Ground-state bootstrap of a double well coupled to three harmonic modes

On the whole of ℝ⁴, with ħ = 1, H = ½(p_x² + p_y² + p_z² + p_w²) + V and
  V = 0.25(x² − 1)² + 0.25(y − x²)² + 2z² + 0.5x²z² + w² + x²w².
Bound the ground energy E₀ on both sides.

Bounds, including derived ones, are rounded outwards (lower ones down, upper ones up). Widths, growth factors and percentages come from the printed numbers, and keep two significant digits.

Expanded, V = 0.5x⁴ + 0.5x²z² + x²w² − 0.5x²y − 0.5x² + 0.25y² + 2z² + w² + 0.25. The ground state is invariant under w → −w, z → −z and x → −x. The partial derivatives of V are
  V_x = 2x³ + xz² + 2xw² − xy − x
  V_y = −0.5x² + 0.5y
  V_z = x²z + 4z
  V_w = 2x²w + 2w
Stationarity, ⟨[H, O]⟩ = 0, gives
  O = xp_x: ⟨p_x²⟩ = 2⟨x⁴⟩ + ⟨x²z²⟩ + 2⟨x²w²⟩ − ⟨x²y⟩ − ⟨x²⟩
  O = yp_y: ⟨p_y²⟩ = −0.5⟨x²y⟩ + 0.5⟨y²⟩
  O = zp_z: ⟨p_z²⟩ = ⟨x²z²⟩ + 4⟨z²⟩
  O = wp_w: ⟨p_w²⟩ = 2⟨x²w²⟩ + 2⟨w²⟩
  O = p_y: −0.5⟨x²⟩ + 0.5⟨y⟩ = 0
So E₀ = ⟨ε⟩, with ε = 1.5x⁴ + 1.5x²z² + 3x²w² − 1.25x²y − x² + 0.5y² + 4z² + 2w² + 0.25.

Every state has ⟨O†O⟩ ≥ 0, and the ground state also has ⟨O†[H, O]⟩ ≥ 0, as O cannot lower its energy. For O = ∂_x + W, with a polynomial W, these are ⟨P⟩ ≥ 0 and ⟨N⟩ ≥ 0, where
  P = xV_x + W² − W_x, N = ½V_xx − 2WV_x + 0.5|∇W|², and likewise in the other variables.

From below:
  O = ∂_x + 0.4x: P₁ = 2x⁴ + x²z² + 2x²w² − x²y − 0.84x² − 0.4
  O = ∂_y + 0.7y − 0.7x²: P₂ = 0.49x⁴ − 1.48x²y + 0.99y² − 0.7
  O = ∂_z + 2z: P₃ = x²z² + 8z² − 2
  O = ∂_w + 1.4w: P₄ = 2x²w² + 3.96w² − 1.4
  ε − 0.5P₁ − 0.5P₂ − 0.5P₃ − 0.5P₄ = 0.255x⁴ + 0.5x²z² + x²w² − 0.01x²y − 0.58x² + 0.005y² + 0.02w² + 2.5
This equals 2.14 + 0.5x²z² + 0.02w² + x²w² + vᵀGv, where the positive pivots of G's Gaussian elimination show that it is a sum of squares:
  v = (y, x², 1), G = [0.005, −0.005, 0; −0.005, 0.255, −0.29; 0, −0.29, 0.36], pivots ≈ 0.0050, 0.25, 0.024
Hence E₀ ≥ 2.14.

From above:
  O = ∂_x + 3.2x: N₅ = −12.8x⁴ − 6.4x²z² − 12.8x²w² + 6.4x²y + 9.4x² + 0.5z² + w² − 0.5y + 4.62
  O = ∂_y + 0.7y: N₆ = 0.7x²y − 0.7y² + 0.495
  O = ∂_z + 2.4z: N₇ = −4.8x²z² + 0.5x² − 19.2z² + 4.88
  O = ∂_w + 2.4w: N₈ = −9.6x²w² + x² − 9.6w² + 3.88
  −ε − 0.142N₅ − 0.759N₆ − 0.213N₇ − 0.224N₈ + 0.336V_y = 0.3176x⁴ + 0.4312x²z² + 0.968x²w² − 0.1901x²y − 0.8333x² + 0.0313y² + 0.0186z² + 0.0084w² + 0.239y − 3.190305
This equals −3.78 + 0.0186z² + 0.4312x²z² + 0.0084w² + 0.968x²w² + vᵀGv:
  v = (y, x², 1), G = [0.0313, −0.09505, 0.1195; −0.09505, 0.3176, −0.41665; 0.1195, −0.41665, 0.589695], pivots ≈ 0.031, 0.029, 0.034
Hence E₀ ≤ 3.78.

Give weight 1 to x, z and w and weight 2 to y and each momentum. Both conditions, for all O up to a total weight, and stationarity, for products of two such O, form a semidefinite program in the moments. Its least and greatest ⟨H⟩ bound E₀, and its duals are checked exactly. The width between the bounds is relative to the zero-point energy, E₀ − min V ≈ 2.76.

constraints | free moments | lower | upper | width | seconds
⟨V⟩ with position moments only | 14 | 0 | none | — | 0.1
weight 2, without ⟨O†[H, O]⟩ ≥ 0 | 13 | 2.17 | none | — | 0.2
weight 2 (15 operators) | 13 | 2.17 | 3.72 | 0.56 | 0.3
weight 3 (40 operators) | 41 | 2.7571 | 2.816 | 0.021 | 0.6
weight 4 (100 operators) | 96 | 2.761380 | 2.76158 | 7.2×10⁻⁵ | 5
weight 5 (216 operators) | 229 | 2.76139662 | 2.76139775 | 4.1×10⁻⁷ | 53

Trial states give E₀ ≤ 2.784 (Hartree product) and E₀ ≤ 2.76139706 (15 oscillator states a variable). The bootstrap's upper bound passes the first at weight 4.

With constraints left out at weight 4, each bound's distance from the opposite end of the best interval, [2.76139662, 2.76139706], grows by the factor in brackets:

restriction | lower | upper
momenta appear in no product | 2.748 (×790) | 3.23 (×2600)
no O above weight 2 mixes variables | 2.740 (×1300) | 2.843 (×440)
no O above weight 2 mixes three variables | 2.761378 (×1.1) | 2.76179 (×2.1)
⟨O†[H, O]⟩ ≥ 0 only to weight 3, stationarity kept | 2.7596 (×110) | 2.813 (×280)
no O of weight 4 acts on y | 2.76115 (×14) | 2.7655 (×22)

The same constraints bound other means. The further columns are uncertified.

mean of | certified at weight 4 | a loose optimum at weight 2, without ⟨O†[H, O]⟩ ≥ 0 | Hartree product state
y | [0.43077, 0.43109] | 1.18 | 0.41
x² | [0.43077, 0.43109] | 1.18 | 0.41
y² | [0.93256, 0.93278] | 2.10 | 0.87
z² | [0.23818, 0.23820] | 0.25 | 0.24
w² | [0.30180, 0.30193] | 0.35 | 0.30
x²y² | [0.47841, 0.47883] | not fixed | 0.36
z²w² | [0.07217, 0.07222] | not fixed | 0.071
y²w² | [0.27589, 0.27603] | not fixed | 0.26
x⁴ | [0.49174, 0.49211] | 1.39 | 0.44

The covariance of x² and y² is in [0.07629, 0.07712], so they are correlated. O = x + 0.35xy − 0.08x³ − 0.03xz² − 0.07xw² has zero mean, ⟨O[H, O]⟩ ≤ 0.5966 and ⟨O²⟩ ≥ 0.5483, so E₁ − E₀ ≤ 1.089 (diagonalization gives 0.665). A Gaussian with variances 0.38, 0.71, 0.24 and 0.3, centred at (0, 0.38, 0, 0), gives E₀ ≤ 2.8002, above the best upper bound by 1.4% of the zero-point energy.